Exactly solvable pieces for the mixed-spin (1/2, 1) Heisenberg model on a partly triangle-decorated prismatic pentagonal lattice, J = (1, −1, 1/4, 1)

Spins 1/2 (A and C sites) and 1 (B sites) sit on the infinite prismatic pentagonal lattice with an extra site joined to both ends of each bond of one kind. Its 2D cell has five sites (A1, A2, B, C1, C2), and A2(−1,0) is A2 shifted by (−1,0) cells. Each cell's nine bonds form four symmetry classes:
class 1, J₁ = 1: A1–A2, A1–A2(−1,0) (original bonds, making chains)
class 2, J₂ = −1: A1–C1, A1–C2, A2–C1, A2–C2(1,0) (making chains)
class 3, J₃ = 1/4: A1–B(0,−1), A2–B (original bonds, making three-site paths)
class 4, J₄ = 1: B–B(1,0) (original bonds, making chains)
H = Σ J Sᵢ·Sⱼ counts each bond once, with ħ = 1. Bound the ground-state energy per site, e.

Decimal bounds are rounded outwards (lower ones down, upper ones up). Gaps and percentages come from the printed numbers.

Let cₖ be the mean of ⟨S·S⟩ over class k. The classes have 2/5, 4/5, 2/5 and 1/5 bonds per site, so e = (2/5)c₁ − (4/5)c₂ + (1/10)c₃ + (1/5)c₄. An operator inequality on a small piece, averaged over its symmetry copies, constrains c₁, c₂, c₃ and c₄ in any state. Minimizing e under such constraints gives a lower bound. A piece's sites are numbered as listed, and a sum of spins shares its letter with its quantum number.

Single bonds allow −3/4 ≤ c₁, c₂ ≤ 1/4 for spins 1/2 and 1/2, −1 ≤ c₃ ≤ 1/2 for spins 1/2 and 1 and −2 ≤ c₄ ≤ 1 for spins 1 and 1, so e ≥ −1, with the optimum c = (−3/4, 1/4, −1, −2).

Stars.
(a) On the two-arm star {A1, A2, A2(−1,0)}, K = S₂+S₃ and T = S₁+K give S₁·K = (1/2)T(T+1) − (1/2)K(K+1) − 3/8, with minimum −1 at (K, T) = (1, 1/2) (next 0 at (0, 1/2), then 1/2 at (1, 3/2)). Its two bonds of class 1 give 2c₁ ≥ −1, which the last optimum's −3/2 violates.
(b) On the two-arm star {B, B(1,0), B(−1,0)}, K = S₂+S₃ and T = S₁+K give S₁·K = (1/2)T(T+1) − (1/2)K(K+1) − 1, with minimum −3 at (K, T) = (2, 1) (next −2 at (1, 0), then −1 at (1, 1) and (2, 2)). Its two bonds of class 4 give 2c₄ ≥ −3, which the last optimum's −4 violates.
(c) On the three-arm star {A1, A2, A2(−1,0), B(0,−1)}, K = S₂+S₃+S₄ and T = S₁+K give S₁·K = (1/2)T(T+1) − (1/2)K(K+1) − 3/8, with minimum −3/2 at (K, T) = (2, 3/2) (next −1 at (1, 1/2), then 0 at (0, 1/2)). Its bonds 1–2, 1–3 (class 1) and 1–4 (class 3) give 2c₁ + c₃ ≥ −3/2, which the last optimum's −5/2 violates.
By c₂ ≤ 1/4, (a), (b) and (c), e = (4/5)(−c₂) + (1/10)(2c₁) + (1/10)(2c₄) + (1/10)(2c₁ + c₃) ≥ −1/5 − 1/10 − 3/10 − 3/20 = −3/4, now at c = (−1/2, 1/4, −1/2, −3/2).

Simplices gain nothing, as c = (−1/2, 1/4, −1/2, −3/2) still satisfies the one inequality kept for these pieces: c₁ + 2c₂ ≥ −3/4, from equal weights on the triangle {A1, A2, C1}.

Pieces with weighted inner bonds.
(d) On the triangle {C1, A1, A2}, K = S₂+S₃ and T = S₁+K give −2S₁·K + S₂·S₃ = −T(T+1) + (3/2)K(K+1), with minimum −3/4 at (K, T) = (0, 1/2) and (1, 3/2) (next 9/4 at (1, 1/2)). Its bonds 2–3 (class 1) and 1–2, 1–3 (class 2), counted with their weights, give c₁ − 4c₂ ≥ −3/4, which the last optimum's −3/2 violates.
By (b), (c) and (d), e = (1/10)(2c₄) + (1/10)(2c₁ + c₃) + (1/5)(c₁ − 4c₂) ≥ −3/10 − 3/20 − 3/20 = −3/5, now at c = (−1/2, 1/16, −1/2, −3/2).

Trial states give upper bounds.
Point the spins in a plane, with A1 at 0°, A2 at 90°, B at 270°, C1 at 45°, C2 at 315°, and turn them by 180° and 90° per cell along the two axes. Then c₁ = (1/4)cos 90°, c₂ = (1/4)cos 45°, c₃ = (1/2)cos 180° and c₄ = cos 180°, so e ≤ −0.3914.
Put B down and A1, A2, C1 and C2 up, reversing with each step along the first axis. Then 1 of 2, 1 of 4, 2 of 2 and 1 of 1 bonds are antiparallel, so c = (0, 1/8, −1/2, −1) and e ≤ −7/20 = −0.35.
On each antiparallel bond of class 1 or 4, with i up and j down, now apply exp(−2iθ SˣᵢSʸⱼ), and write s = sin θ, u = cos θ. These gates commute, and a partner of spin S shortens a site's mean spin by u^(2S). Summing 2S over a site's partners gives m = 1 (A1, A2), 4 (B) and 0 (C1, C2). With g = uᵐ⁻¹, a gated bond's ⟨S·S⟩ is multiplied by gᵢgⱼ + s(gᵢ + gⱼ), and any other's by u^(2S) for each partner that its ends don't share:
  c₁ = −1/8 + (1/8)u² − (1/4)s
  c₂ = (1/8)u
  c₃ = −(1/2)u⁵
  c₄ = −u⁶ − 2su³
At s = 0.29, c ≈ (−0.0830, 0.1196, −0.4014, −1.2767) and e ≤ −0.4243.
Or isolate the bonds {A1, A2} and {A1(0,1), A2(0,1)} and the bond {B, B(1,0)}, repeated by (2,0) and (1,−1), and leave the other four spins unpolarized. Rotation-averaged ground states make all other bonds vanish. So e ≤ (−2 × 3/4 − 2)/10 = −7/20 = −0.35.

Each row keeps the pieces above it, except in the last column. Gaps run from the exact fractions above to the −0.4243 of the gated state, relative to its magnitude.
pieces added | inequalities kept for these pieces (the strongest for each left side) | e ≥ | gap | e ≥ from these and single bonds
single bonds | 8 | −1.0000 | 136% | −1.0000
stars | 18 | −0.7500 | 77% | −0.7500
simplices | 1 | −0.7500 | 77% | −1.0000
pieces with weighted inner bonds | 16 | −0.6000 | 41% | −0.7264
The last column also rests on:
  4c₁ + 3c₂ + 2c₃ ≥ −13/4, from weights 2 (1–2, 1–3, 1–4, 1–5) and 1 (4–5) on the 5-site piece {A1, A2(−1,0), B(0,−1), A2, C1}
  for pieces with weighted inner bonds, e = (3/190)c₃ + (1/5)c₄ + (22/95)(c₁ − 4c₂) + (4/95)(4c₁ + 3c₂ + 2c₃) ≥ −3/190 − 2/5 − 33/190 − 13/95 = −69/95
Of the inequalities kept in all rows together, 29 aren't printed above, as no bound in the table needs them.

So −0.6000 ≤ e ≤ −0.4243. The gated state leaves slack 0.4466 in (b), 0.9326 in (c) and 0.1886 in (d). Multiplied by 1/10, 1/10 and 1/5, that is 25.4%, 53.1% and 21.5% of the gap of 0.1757. With e ≤ −0.4243, single bonds and the lettered inequalities force c₁ ≥ −0.500; c₂ ≥ −0.158; −1.500 ≤ c₄ ≤ −0.621.